Second-order bounds on the P–P spin correlation in diphosphorus

Diphosphorus, P₂, has a bond of 1.89 Å along z. Ĥ is the Coulomb Hamiltonian of 10 electrons (20 more are frozen) in 8 orbitals: 4σg² 4σu² 5σg² 2πu⁴ of Hartree–Fock (RHF) in cc-pVTZ, and the 3 virtual combinations closest to the STO-3G space. Its rounded integrals define a finite-basis problem, not the continuum one. Energies are in Eh, with totals counted from E(RHF) = −681.490 Eh. The Fock levels are 4σg −0.901, 4σu −0.605, 5σg −0.406, 2πu −0.370, 2πg 0.123 and 5σu 0.475. Percentages are uncertified weights of vectors in excitations i → a of the RHF determinant (only the largest are listed).

ψ is the lowest of 176 ¹Ag states (in D₂h), and A is the P–P spin correlation, the scalar product of the valence spins on the two atoms. Operators are projected on these states. Atomic orbitals are the valence STO-3G functions, projected on the active orbitals and Löwdin-orthogonalized. Enclose ⟨A⟩ in ψ with a width quadratic in the error of the trial states φ: the normalized Møller–Plesset wavefunctions through a given order. A sharp floor under the second level may be used. Bounds are rounded outwards. Widths are taken from the printed bounds; other table entries, intermediate steps and diagnostics use unrounded values.

As exceptions, shares of the width and ratios quoted in the text come from the printed numbers. The bound s on the sine of φ's angle to ψ is rounded up.

On the ¹Ag states, verified factorizations give A₋ = −3.75 ≤ A ≤ A₊ = 0. The second ¹Ag level (96% 2πu² → 2πg²), rounded down, is β = 0.296. A verified Cholesky factorization of Ĥ − β plus a rank-one term proves that only ψ lies below it (this step needs the whole matrix, and is not timed below). Let E and a be the means in φ, r = (Ĥ − E)φ, σ = ‖r‖ and f = (A − a)φ. By Temple and Eckart, the sine of φ's angle to ψ is at most s = σ/√(σ² + (β − E)²).

For x ⊥ φ, subtracting [Ĥ, |x⟩⟨φ| − |φ⟩⟨x|] from A leaves ⟨A⟩ unchanged since ψ is an eigenstate (the hypervirial theorem). In φ, the mean becomes a′ = a − 2⟨r, x⟩ and the spread ρ = ‖f − Kx‖, where K is Ĥ − E projected off φ. Splitting ψ along and across φ then puts ⟨A⟩ between a′ ∓ 2sρ + s²(A∓ − a′ ∓ 2σ‖x‖), and solving Kx ≈ f removes the term linear in s.

Order 3 has E = −0.0866 and σ = 0.01589, so s = 0.01589/√(0.01589² + 0.3826²) < 0.0416. It has a = −1.41428, ‖f‖ = 1.133 and ⟨r, f⟩ = 0.0117. On f, K has mean 0.68022 and root mean square 0.79561, so the best multiple is x = (0.68022/0.79561²) f = 1.07 f, with ρ = 1.133×√(1 − (0.68022/0.79561)²) ≈ 0.59. With x minimizing ρ among m vectors f, Kf, …:
m | ms | ρ | ‖x‖ | a′ | 2sρ | lower | upper
0 | – | 1.13 | 0 | −1.41428 | 0.0940 | −1.52 | −1.31
1 | 0.2 | 0.587 | 1.22 | −1.43952 | 0.0488 | −1.50 | −1.38
2 | 0.7 | 0.285 | 1.93 | −1.45457 | 0.0237 | −1.483 | −1.428
4 | 1 | 0.0603 | 2.30 | −1.46218 | 0.00501 | −1.472 | −1.454
8 | 2 | 0.00181 | 2.33 | −1.46282 | 0.000150 | −1.4671 | −1.4600
16 | 3 | 2.83×10⁻⁶ | 2.33 | −1.46281 | 2.35×10⁻⁷ | −1.4669 | −1.4601

At m = 8 the bounds are −1.46282 − 0.000150 − 0.00172×(2.287 + 0.074) and −1.46282 + 0.000150 + 0.00172×(1.463 + 0.074). The two terms in ρ are then 4.2% of the width, against 90% at m = 0. The last x is 76% 2πu² → 2πg², 11% 5σg 2πu → 2πg 5σu and 6.2% 4σg 2πu → 2πg 5σu, and its largest contributions to a′ − a are −0.033 (2πu² → 2πg²), −0.0043 (4σg 2πu → 2πg 5σu) and −0.0034 (5σg 2πu → 2πg 5σu).

Diagonalization gives −1.463298, from which these errors are counted. Each row uses the first m within 15% of its best width (before clipping to A's range), and the last column divides its width by 0.338, the distance from RHF's −1.125 to the uncertified true −1.463 (A₋ or A₊ marks a bound no better than that):
φ | dimension | σ | s | error of a | of the last a′ | width at m = 0 | m used | lower | upper | relative width
RHF | 1 | 0.319 | 0.733 | 0.34 | −0.077 | 3.8 | 2 | A₋ | A₊ | 11
order 1 | 30 | 0.124 | 0.317 | 0.16 | 0.00063 | 1.9 | 8 | −1.76 | −1.25 | 1.5
order 2 | 137 | 0.0365 | 0.0953 | 0.086 | 0.0014 | 0.47 | 8 | −1.485 | −1.446 | 0.12
order 3 | 176 | 0.0159 | 0.0416 | 0.049 | 0.00048 | 0.21 | 8 | −1.4671 | −1.4600 | 0.021
order 4 | 176 | 0.00822 | 0.0215 | 0.027 | 0.00015 | 0.10 | 8 | −1.4644 | −1.4623 | 0.0062
order 6 | 176 | 0.00238 | 0.00623 | 0.0085 | 1.4×10⁻⁵ | 0.030 | 16 | −1.46338 | −1.46322 | 0.00047
order 8 | 176 | 0.000718 | 0.00188 | 0.0025 | 1.3×10⁻⁶ | 0.0088 | 16 | −1.463305 | −1.463291 | 4.1×10⁻⁵

From order 1 to order 8, s falls 170-fold, the plain width 220-fold and the corrected one 36000-fold. The RHF value, −1.125000, is first excluded by order 1, and order 8 proves that correlation in this space lowers ⟨A⟩ by 0.338291 to 0.338305. ⟨A⟩ is negative, as order 1 is the first to prove.

Changing P–P from 1.89 Å, with new orbitals, order 8 gives:
P–P | RHF | range | s | m | ρ | a′ | lower | upper
1.60 Å | −1.12 | [−3.75, 0] | 0.00053 | 16 | 1.2×10⁻⁶ | −1.3651925 | −1.3651933 | −1.3651921
2.20 Å | −1.12 | [−3.75, 0] | 0.0068 | 16 | 8.7×10⁻⁶ | −1.61831 | −1.61842 | −1.61823
2.60 Å | −1.12 | [−3.75, 0] | 0.090 | 8 | 0.013 | −1.930 | −1.949 | −1.910
3.00 Å | −1.12 | [−3.75, 0] | 0.95 | 0 | 1.3 | −2.2 | A₋ | A₊

So ⟨A⟩ falls at each step up to 2.60 Å.